Four electrons on a sphere around a monopole

Four electrons move on a continuous sphere of radius R = 3 bohr, pierced evenly by three flux quanta (all Landau levels, no Zeeman term). In units of R and ħ²/mR², and with kinetic momenta π, H = Σ½πᵢ² + ΣV over six pairs, with V = 3/r along the chord r. E is the lowest level with S = 1, L = 3.

Bounds are rounded outwards (lower ones down, upper ones up). Gaps come from the printed numbers.

Shells l = 3/2, 5/2, 7/2, 9/2, … have energies 0.75, 3.25, 6.75, 11.25, … This symmetry first occurs in the configuration (3/2)⁴, and has 1, 5, 11, 5, 9, 21, 3, … multiplets at kinetic energies 3, 5.5, 8, 9, 10.5, 11.5, 13, … So r ≤ 2 gives E ≥ 3 + 6 × 1.5 = 12.

In Legendre polynomials 1/r = ΣPₖ and r = 4/3 − (4/5)P₁ − (4/21)P₂ − (4/45)P₃ − … By exchange symmetry and angular momentum J, that state and the first of some other symmetries have these numbers of pairs.
pair | J | ⟨1/r⟩ = ⟨P₀⟩ + ⟨P₁⟩ + … | ⟨r⟩ | S = 1, L = 3 | S = 1, L = 2 | S = 0, L = 4 | S = 1, L = 1
(3/2)², antisymmetric | 0 | 1 − 3/5 + 1/5 − 1/35 = 4/7 | 16/9 | 1/2 | 1 | 0 | 1/2
(3/2)², antisymmetric | 2 | 1 − 3/25 − 3/25 − 1/175 = 132/175 | 2288/1575 | 7/2 | 3 | 3 | 7/2
(3/2)², symmetric | 1 | 1 − 11/25 + 1/25 + 3/175 = 108/175 | 176/105 | 3/10 | 3/5 | 2/5 | 13/10
(3/2)², symmetric | 3 | 1 + 9/25 + 1/25 + 1/1225 = 1716/1225 | 2288/2205 | 17/10 | 7/5 | 13/5 | 7/10
For S = 1, L = 3, first order is 3 + 3 × (0.2857 + 2.6400 + 0.1851 + 2.3814), so E ≤ 19.477. Bazley's V ≥ Π(ΠV⁻¹Π)⁻¹Π, with Π projecting on this configuration, puts 1/⟨r⟩ for ⟨1/r⟩, giving 3 + 3 × (0.2813 + 2.4093 + 0.1790 + 1.6383) ≈ 16.524, but the untouched levels start at 5.5, so only that much is proved.

Projecting V + c on all products under a kinetic cut leaves the others above cut − 6c. For example 1/(V + 0.7) ≈ 0.331 − 0.162P₁ − 0.0565P₂ − 0.0282P₃ − … Against Rayleigh–Ritz there, relative to the Coulomb shift 14.3:
cut | multiplets | c | lower | upper | gap | time
8 | 6 | 0 | 8.000 | 17.991 | 70% | 30 ms
10.5 | 22 | 0 | 10.500 | 17.549 | 49% | 70 ms
14 | 59 | 0 | 14.000 | 17.364 | 24% | 0.16 s
17.5 | 130 | 0 | 17.156 | 17.305 | 1.0% | 0.30 s
22 | 271 | 0.7 | 17.184 | 17.284 | 0.70% | 1.2 s
At the last cut c = 0 would give 17.177. Altogether 17.184 ≤ E ≤ 17.284. In the trial state's main configurations, the projected (and trial) state has weight 0.717 (0.680) in (3/2)⁴, 0.220 (0.238) in (3/2)³(5/2), 0.040 (0.050) in (3/2)²(5/2)², 0.008 (0.011) in (3/2)²(5/2)(7/2) and 0.007 (0.008) in (3/2)³(7/2), and its pairs average P₁ ≈ −0.183 (−0.187), P₂ ≈ −0.077 (−0.083) and P₃ ≈ −0.003 (−0.006).

The same method encloses those other symmetries' lowest levels.
symmetry | first in | first order | lowest level | against E
S = 1, L = 2 | (3/2)⁴ | 3 + 3 × (0.5714 + 2.2629 + 0.3703 + 1.9611) ≈ 18.497 | [16.70, 16.83] | 0.354 to 0.584 below
S = 0, L = 4 | (3/2)⁴ | 3 + 3 × (2.2629 + 0.2469 + 3.6421) ≈ 21.456 | [18.05, 18.20] | 0.766 to 1.016 above
S = 1, L = 1 | (3/2)⁴ | 3 + 3 × (0.2857 + 2.6400 + 0.8023 + 0.9806) ≈ 17.126 | [16.110, 16.188] | 0.996 to 1.174 below